Charge transfer with three strictly correlated electrons on 7 sites of a simple cubic lattice

A finite lattice model has three electrons, at most one per site. The sites are A (0,0,0), B (1,0,0), C (6,1,0), D (5,0,1), E (6,0,1), F (5,1,1), G (6,1,1). The Coulomb pair energy 60/r is rounded to w = 60, 42, 35, 15, 14, 12, 12, 10, 10 at squared distances r² = 1, 2, 3, 17, 18, 26, 27, 37, 38. For 0 ≤ x ≤ 0.7 the mean occupations are ρ = A x, B x, C 0.4, D 0.9 − x, E 0.7 − x, F 0.5, G 0.5. A plan is a mixture of configurations (lists of occupied sites) with these means, and V(x) is the least mean repulsion of any plan.

The pair energies are
   B  C  D  E  F  G
A 60 10 12 10 12 10
B    12 15 12 14 12
C       35 42 42 60
D          60 60 42
E             42 60
F                60

Lower bounds. For a potential u on the sites, let c be the least of repulsion minus summed u over the 35 configurations. Averaging over a plan gives V(x) ≥ c + Σ u_i ρ_i(x), a line of slope u_A + u_B − u_D − u_E. Each u below is optimal at the stated x, and a configuration that attains c is in brackets.
1. At x = 0, u = (0, 5, 73, 109, 98, 98, 98) has c = 64 − 207 = −143 (ADG) and Σuρ = 293.9 − 202x, so V ≥ 150.9 − 202x.
2. At x = 0.7, u = (18, 22, 0, 4, 0, 11, 7) has c = 86 − 51 = 35 (ABF) and Σuρ = 12.6 + 36x, so V ≥ 47.6 + 36x.
3. Lines 1 and 2 cross at x ≈ 0.43, where u = (0, 5, 63, 48, 63, 65, 81) has c = 64 − 129 = −65 (ADG) and Σuρ = 185.5 − 106x, so V ≥ 120.5 − 106x.
4. Lines 1 and 3 cross at x ≈ 0.32, where u = (0, 5, 63, 74, 63, 80, 70) has c = 57 − 137 = −80 (ACD) and Σuρ = 210.9 − 132x, so V ≥ 130.9 − 132x.
5. Lines 2 and 3 cross at x ≈ 0.51, where u = (14, 18, 16, 0, 16, 18, 34) has c = 82 − 66 = 16 (ABG) and Σuρ = 43.6 + 16x, so V ≥ 59.6 + 16x.
6. Lines 1 and 4 cross at x ≈ 0.29, where u = (0, 5, 63, 99, 88, 88, 78) has c = 64 − 177 = −113 (ADG) and Σuρ = 258.9 − 182x, so V ≥ 145.9 − 182x.
7. Lines 3 and 5 cross at x ≈ 0.50, where u = (0, 4, 62, 46, 62, 64, 80) has c = 62 − 124 = −62 (ACE) and Σuρ = 181.6 − 104x, so V ≥ 119.6 − 104x.

Upper bounds. At both ends, and wherever the highest line changes, a plan attains it:
x = 0: 0.3 CDE + 0.3 DFG + 0.2 DEG + 0.1 CEF + 0.1 DEF costs 0.3·137 + 0.3·162 + 0.2·162 + 0.1·126 + 0.1·162 = 150.9.
Lines 1 and 6, x = 5/20 = 0.25: 0.35 CEF + 0.25 ADG + 0.25 BDG + 0.1 DEF + 0.05 CDF costs 0.35·126 + 0.25·64 + 0.25·69 + 0.1·162 + 0.05·137 = 100.4.
Lines 6 and 4, x = 15/50 = 0.3: 0.3 ADG + 0.3 CEF + 0.2 BDG + 0.1 BEF + 0.1 CDF costs 0.3·64 + 0.3·126 + 0.2·69 + 0.1·68 + 0.1·137 = 91.3.
Lines 4 and 3, x = 10.4/26 = 0.4: 0.4 ADG + 0.2 BCF + 0.2 CEF + 0.1 BDG + 0.1 BEF costs 0.4·64 + 0.2·68 + 0.2·126 + 0.1·69 + 0.1·68 = 78.1.
Lines 3 and 7, x = 0.9/2 = 0.45: 0.45 ADG + 0.3 BCF + 0.1 BEF + 0.1 CEF + 0.05 BEG costs 0.45·64 + 0.3·68 + 0.1·68 + 0.1·126 + 0.05·84 = 72.8.
Lines 7 and 5, x = 60/120 = 0.5: 0.4 ADG + 0.4 BCF + 0.1 AEG + 0.1 BEF costs 0.4·64 + 0.4·68 + 0.1·80 + 0.1·68 = 67.6.
Lines 5 and 2, x = 12/20 = 0.6: 0.4 BCF + 0.3 ADG + 0.2 ABG + 0.1 AEF costs 0.4·68 + 0.3·64 + 0.2·82 + 0.1·64 = 69.2.
x = 0.7: 0.3 ABG + 0.3 BCF + 0.2 ADG + 0.1 ABF + 0.1 ACF costs 0.3·82 + 0.3·68 + 0.2·64 + 0.1·86 + 0.1·64 = 72.8.
Mixing neighbouring plans attains it in between, so V is exact throughout. Its greatest sag below its end-to-end chord is 28.17, and relative to that the largest gap was 40% with 2 lines, 7.7% with 3, 6.1% with 4, 2.5% with 5 and 0.35% with 6.

At a kink two potentials are optimal, so their difference stops a combination of counts n from fluctuating:
x | slope | in every optimal plan
0.25 | −202 → −182 | n(AB) − n(G) = 0
0.3 | −182 → −132 | 25n(DE) + 8n(FG) = 33
0.4 | −132 → −106 | 11n(G) − 15n(F) − 26n(D) = −15, and also n(DF) = 1
0.45 | −106 → −104 | n(A) − n(D) = 0
0.5 | −104 → 16 | n(AB) = 1
0.6 | 16 → 36 | 31n(G) + 20n(CE) + 11n(F) = 31, and also n(CEG) = 1
For any bias b between −104 and 16, V(x) − bx is least at x = 0.5.